Weighted clusters for a compass-type model on the J₁–J₂ honeycomb lattice, K = (−1, −0.3)

Spins 1/2 with Pauli matrices σ = (X, Y, Z) sit on the infinite J₁–J₂ honeycomb lattice. Its 2D cell has two sites (A1, A2), and A2(−1,0) is A2 shifted by (−1,0) cells. Each cell's nine bonds form two symmetry classes:
class 1, K₁ = −1: x-bonds A1–A2, A1–A2(−1,0), A1–A2(0,−1) (first neighbours, making a connected net)
class 2, K₂ = −0.3: y-bonds A1–A1(1,0), A1–A1(0,1), A1–A1(1,−1); z-bonds A2–A2(1,0), A2–A2(0,1), A2–A2(1,−1) (second neighbours, making separate nets)
H = Σ K σᵞᵢσᵞⱼ counts each bond once. Here γ is the bond's own axis. Bound the ground-state energy per site, e.

Bounds are rounded outwards (lower ones down, upper ones up). Gaps and percentages come from the printed numbers.

Let k₁, k₂ be the means of ⟨σᵞσᵞ⟩ over each class. Then e = −1.5 k₁ − 0.9 k₂. A symmetry that permutes the bonds' axes permutes X, Y and Z with them, by a rotation that includes time reversal if the permutation is odd. A site's half of its bonds splits by axis into anticommuting sums, with norms (1.5, 0.9) at A1. Their squares add, so e ≥ −√(1.5² + 0.9²) ≥ −1.7493.

Any state bounds e from above. These repeat a unit along the given cell vectors, perhaps with commuting or disjoint gates on top, so that interval arithmetic can evaluate them on the infinite lattice.
optimized unit | repeated by | e ≤
two unentangled spins | (1,0) (0,1) | −1.5 + 10⁻⁶
two spins with 9 commuting gates exp(−iθSᶻSᶻ), one a bond, in local axes | (1,0) (0,1) | −1.5248
one 16-site cluster | (3,−2) (1,2) | −1.5143
one 16-site cluster joined by four 4-site gates | (2,−2) (1,3) | −1.5178

For Anderson's cluster bound, spread one cell's total couplings, −3 for k₁ and −1.8 for k₂, over the matching terms in a cluster, to make an operator W. Averaged over its symmetry copies, ⟨W⟩ = 2e in the ground state, so e ≥ λ/2 for its lowest eigenvalue λ. The weights can be tuned, and other terms added with weights that cancel over equivalent places, since neither changes that average. These are six of 50 clusters tried with tuned weights, each the best trade-off of bound and simplicity in its size range, except IV, picked as a weaker contrast:
I, A1 with four of its nine neighbours: A1, A2(−1,0), A2(0,−1), A1(−1,0), A1(0,−1)
II, A1 with five of its nine neighbours and one further site: A1, A2, A2(−1,0), A2(0,−1), A1(−1,0), A1(0,−1), A2(−1,−1)
III, A1 with seven of its nine neighbours and one further site: A1, A2, A2(−1,0), A2(0,−1), A1(−1,0), A1(0,−1), A2(−1,−1), A1(1,−1), A1(−1,1)
IV, a class-2 triangle with six of its 16 neighbours: A1, A1(1,0), A1(0,1), A2(1,0), A2(−1,0), A2(0,1), A2(0,−1), A2(1,−1), A2(−1,1)
V, A1 with its nine neighbours and one further site: A1, A2, A2(−1,0), A2(0,−1), A1(−1,0), A1(0,−1), A2(−1,−1), A1(1,−1), A1(−1,1), A1(1,0), A1(0,1)
VI, A1 with its nine neighbours and three further sites: A1, A2, A2(−1,0), A2(0,−1), A2(1,−1), A2(−1,1), A2(−1,−1), A1(1,0), A1(−1,0), A1(0,1), A1(0,−1), A1(1,−1), A1(−1,1)

The table has certified lower bounds on e, with the number of free weights in brackets. The gap is from a row's best bound to the best trial state's energy, relative to that energy's magnitude, 1.5248.
cluster | sites | bonds by class | equal weights | tuned weights | added pair terms | added four-site terms | gap | seconds
I | 5 | 4+4 | −1.6230 | −1.6125 (3) | −1.5848 (11) | −1.5847 (30) | 3.9% | <0.1
II | 7 | 7+8 | −1.5762 | −1.5706 (7) | −1.5630 (27) | −1.5619 (174) | 2.4% | 0.9
III | 9 | 9+12 | −1.5587 | −1.5520 (10) | −1.5454 (48) | not run | 1.4% | 0.9
IV | 9 | 6+9 | −1.5974 | −1.5883 (2) | −1.5723 (9) | −1.5693 (19) | 2.9% | 0.6
V | 11 | 11+17 | −1.5598 | −1.5426 (14) | −1.5312 (76) | not run | 0.42% | 34
VI | 13 | 15+21 | −1.5481 | −1.5363 (6) | −1.5312 (34) | not run | 0.42% | 55
On V, tuned weights close 49% of the gap from −1.5598 and added pair terms 33%. The 7 sites of II beat the 9 of IV by 0.0074.

Number the sites of V from 1 to 11. Each row's terms share its weight evenly.
for | terms | equal weight | mean in a ground state of that W | tuned weight
k₁ | 1–2 | −3/11 | 0.946 | −0.3
k₁ | 1–3, 1–4 | −6/11 | 0.942 | −1.9
k₁ | 2–10, 2–11 | −6/11 | 0.928 | −0.1
k₁ | 3–5, 4–6 | −6/11 | 0.963 | −0.4
k₁ | 3–9, 4–8 | −6/11 | 0.938 | −0.3
k₁ | 5–7, 6–7 | −6/11 | 0.966 | 0
k₂ | 1–5, 1–6 | −18/85 | 0.128 | −0.4
k₂ | 1–8, 1–9 | −18/85 | 0.171 | −0.4
k₂ | 1–10, 1–11 | −18/85 | 0.179 | −0.3
k₂ | 2–3, 2–4 | −18/85 | 0.084 | −0.3
k₂ | 3–4 | −9/85 | 0.091 | −0.2
k₂ | 3–7, 4–7 | −18/85 | 0.098 | −0.2
k₂ | 5–6 | −9/85 | 0.128 | 0
k₂ | 5–9, 6–8 | −18/85 | 0.169 | 0
k₂ | 8–10, 9–11 | −18/85 | 0.249 | 0
k₂ | 10–11 | −9/85 | 0.255 | 0
Equal weights let k₂ be 0.084 on 2–3 but 0.255 on the equivalent 10–11. Tuning gives these two terms the weights −0.15 and 0, and both means become 0.116 in a mixture of the tuned W's lowest states. With these rounded weights, interval Cholesky factorization proves W ≥ −3.0867, so e ≥ −1.5434. The table's −1.5426 comes from a separate certificate, with the weights tuned to seven decimals.

That optimum still tells apart operators that the lattice makes equivalent. Added terms equalize the set below, the best of up to four tried, using nine of the 62 further free weights.
added terms | mean beforehand | weight
X₁X₅, X₁X₆ | 0.956 | −0.61
X₁X₈, X₁X₉ | 0.957 | −0.61
X₁X₁₀, X₁X₁₁ | 0.953 | −0.64
X₂X₃, X₂X₄ | 0.978 | 0.84
X₃X₄ | 0.976 | 0.43
X₃X₇, X₄X₇ | 0.975 | 0.08
X₅X₆ | 0.961 | 0.09
X₅X₉, X₆X₈ | 0.961 | 0.18
X₈X₁₀, X₉X₁₁ | 0.958 | 0.15
X₁₀X₁₁ | 0.955 | 0.09
The 16 earlier weights are now −0.94, −1.91, 0.01, −0.03, −0.04, −0.09, −0.51, −0.51, −0.5, −0.12, −0.06, −0.01, −0.02, −0.03, −0.03, −0.01. With this rounding, W ≥ −3.0629, so e ≥ −1.5315, a gain of 0.0119. The table's −1.5312 comes from a separate certificate, with all 76 free weights tuned to seven decimals.

The best lower bound is the table's entry for V with added pair terms, whose certificate isn't printed. So −1.5312 ≤ e ≤ −1.5248, which is 0.0248 to 0.0312 below the unentangled state's −1.5. Diagonalizing 16 sites with periods (3,−2) (1,2) gives an uncertified −1.5293.
uncertified mean | optimum of cluster V | best trial state | difference × coefficient in e
k₁ | 0.9697 | 0.9818 | −0.0182
k₂ | 0.0850 | 0.0580 | 0.0243
The last column adds up to 0.0061, which differs from cluster V's gap of 0.0064 owing to rounding.

Retuning cluster V, without added terms, at other values of K₂ gives these bounds, beside its uncertified means:
K₂ | e ≥ | k₁ | k₂
−0.9 | −2.7750 | 0.11 | 0.97
−0.7 | −2.2042 | 0.17 | 0.93
−0.5 | −1.7063 | 0.54 | 0.60
−0.1 | −1.5037 | 1.00 | 0.03
0.1 | −1.5034 | 1.00 | −0.02
0.5 | −1.5855 | 0.94 | −0.11
Used as a trial state at another K₂, the original ground state has energy e + (3k₂)(K₂ + 0.3), which can't be below that row's bound. Since e ≤ −1.5248, K₂ = −0.1 gives k₂ ≥ (−1.5037 + 1.5248)/0.6 ≥ 0.035 and K₂ = −0.5 gives k₂ ≤ (−1.7063 + 1.5248)/(−0.6) ≤ 0.303.